The third electron miniband of an InGaAs-based superlattice with seven layers in 30.7 nm

At zero in-plane momentum, an electron's envelope u(z) has H = −(d/dz) p (d/dz) + V, with p = (38.1/m) meV nm² for a relative mass m. These model layers repeat without end:

layer | material | d (nm) | V (meV) | m
1 | In0.52Al0.48As | 2 | 520 | 0.075
2 | In0.53Ga0.47As | 7 | 0 | 0.043
3 | InP | 2 | 240 | 0.08
4 | In0.52Al0.48As | 2.5 | 520 | 0.075
5 | In0.53Ga0.47As | 6 | 0 | 0.043
6 | In0.52Al0.48As | 1.2 | 520 | 0.075
7 | In0.53Ga0.47As | 10 | 0 | 0.043

Enclose miniband 3 for all Bloch vectors, in meV.

All bounds are rounded outwards (lower ones down, upper ones up). Widths, gaps and percentages come from the printed bounds.

A free (Neumann) cut lets u jump, so it can only lower the levels. A hard (Dirichlet) one forces u = 0, and can only raise them. Neither leaves any dependence on the Bloch vector. Cutting all seven interfaces leaves boxes with levels V + p(jπ/d)², from j = 0 if free and j = 1 if hard. Here p ≈ 508.0, 886.05, 476.3, 508.0, 886.05, 508.0, 886.05 and pπ²/d² ≈ 1253, 178.5, 1175, 802.2, 242.9, 3482, 87.45. Rounded outwards, the free levels start 0, 0, 0, 87 and the hard ones 88, 179, 243, 350.

Cutting through the middles of layers 1, 4 and 6 leaves three wells.

between layers | lowest free levels ≥ | lowest hard levels ≤
1 and 4 | 63.81, 259.33 | 75.77, 309.96
4 and 6 | 74.86, 333.81 | 125.44, 516.54
6 and 1 | 37.93, 162.28 | 58.44, 236.13

Sorted, these put miniband 3 in [74.86, 125.44] and miniband 4 above 162.28, which proves a gap between them.

Each level is certified by a count. A layer's solution with end values u and w gives ⟨H − E⟩ = a(u² + w²) − 2buw, where q = √(|E − V|/p), a = pq cot qd and b = pq/sin qd (hyperbolic if E < V). Adding these forms gives an exact Schur complement, a cyclic matrix in which neighbouring interfaces couple by −b (the last by +b if u is antiperiodic). So the levels below E number Σ ⌊qd/π⌋, over layers with E > V, plus that matrix's negative pivots (Wittrick–Williams).

By Floquet theory the bottom of miniband 3 is the third periodic level. At E = 97.38, with p and q unrounded in the later columns:

layer | E − V | q | qd | a | b
1 | −422.62 | 0.9121 | 1.824 | 488.117 | 153.515
2 | 97.38 | 0.3315 | 2.321 | −273.552 | 401.390
3 | −142.62 | 0.5472 | 1.094 | 326.386 | 196.481
4 | −422.62 | 0.9121 | 2.280 | 473.140 | 95.764
5 | 97.38 | 0.3315 | 1.989 | −130.581 | 321.457
6 | −422.62 | 0.9121 | 1.095 | 580.256 | 349.294
7 | 97.38 | 0.3315 | 3.315 | 1675.180 | −1700.739

From the interface before layer 1, the diagonal is 2163.297, 214.565, 52.834, 799.526, 342.559, 449.675, 2255.436 and the corner entry 1700.739. These rounded entries have pivots 2163, 204, −738, 852, 332, 138, 0.80, of the same signs as the exact ones, so the count is 1 + 1 = 2 and the bottom is above 97.38.

The top of miniband 3 is the third antiperiodic level. At E = 98:

layer | E − V | q | qd | a | b
1 | −422 | 0.9114 | 1.823 | 487.827 | 153.619
2 | 98 | 0.3326 | 2.328 | −278.508 | 405.462
3 | −142 | 0.5460 | 1.092 | 326.029 | 196.640
4 | −422 | 0.9114 | 2.279 | 472.826 | 95.857
5 | 98 | 0.3326 | 1.995 | −133.234 | 323.394
6 | −422 | 0.9114 | 1.094 | 580.042 | 349.389
7 | 98 | 0.3326 | 3.326 | 1582.314 | −1609.518

From the interface before layer 1, the diagonal is 2070.141, 209.319, 47.521, 798.855, 339.592, 446.808, 2162.356 and the corner entry −1609.518. These rounded entries have pivots 2070, 198, −783, 848, 329, 129, −1.1, of the same signs as the exact ones, so the count is 1 + 2 = 3 and the top is below 98.

Bisecting on the same count gives the levels for each choice of cut:

cut at | bottom ≥ | top ≤ | excess over the last row's width | time
every interface | 0 | 243 | 4.0×10⁴% | –
every barrier | 74.86 | 125.44 | 8260% | 0.4 s
middle of layer 1 only | 96.68 | 98.39 | 183% | 0.1 s on average
middle of layer 2 only | 80 | 195 | 1.9×10⁴% | –
middle of layer 3 only | 97.353 | 98.029 | 12% | –
middle of layer 4 only | 92.5 | 103.0 | 1636% | –
middle of layer 5 only | 96.8 | 187.9 | 1.5×10⁴% | –
middle of layer 6 only | 79.4 | 117.5 | 6198% | –
middle of layer 7 only | 71 | 193 | 2.0×10⁴% | –
no cut | 97.387 | 97.992 | – | 90 ms

The free cut in layer 6 loses about 18 at the bottom. Adding γu² just after it and subtracting γu² just before it changes nothing in the uncut crystal, but makes the bound 91.416 at γ = −210, 97.387 at γ = −410 and 73.370 at γ = −820 meV nm. These γ are chosen from the uncut crystal's edge state, as about half, once and twice its p(du/dz)/u ≈ −410 there.

With no cut, the bottom is also at most 97.388 and the top at least 97.991, so the width lies in [0.603, 0.605]. Miniband 2 ends in [70.215, 70.216], so the gap below lies in [27.171, 27.173]. Miniband 4 starts in [195.811, 195.812], so the gap above lies in [97.819, 97.821].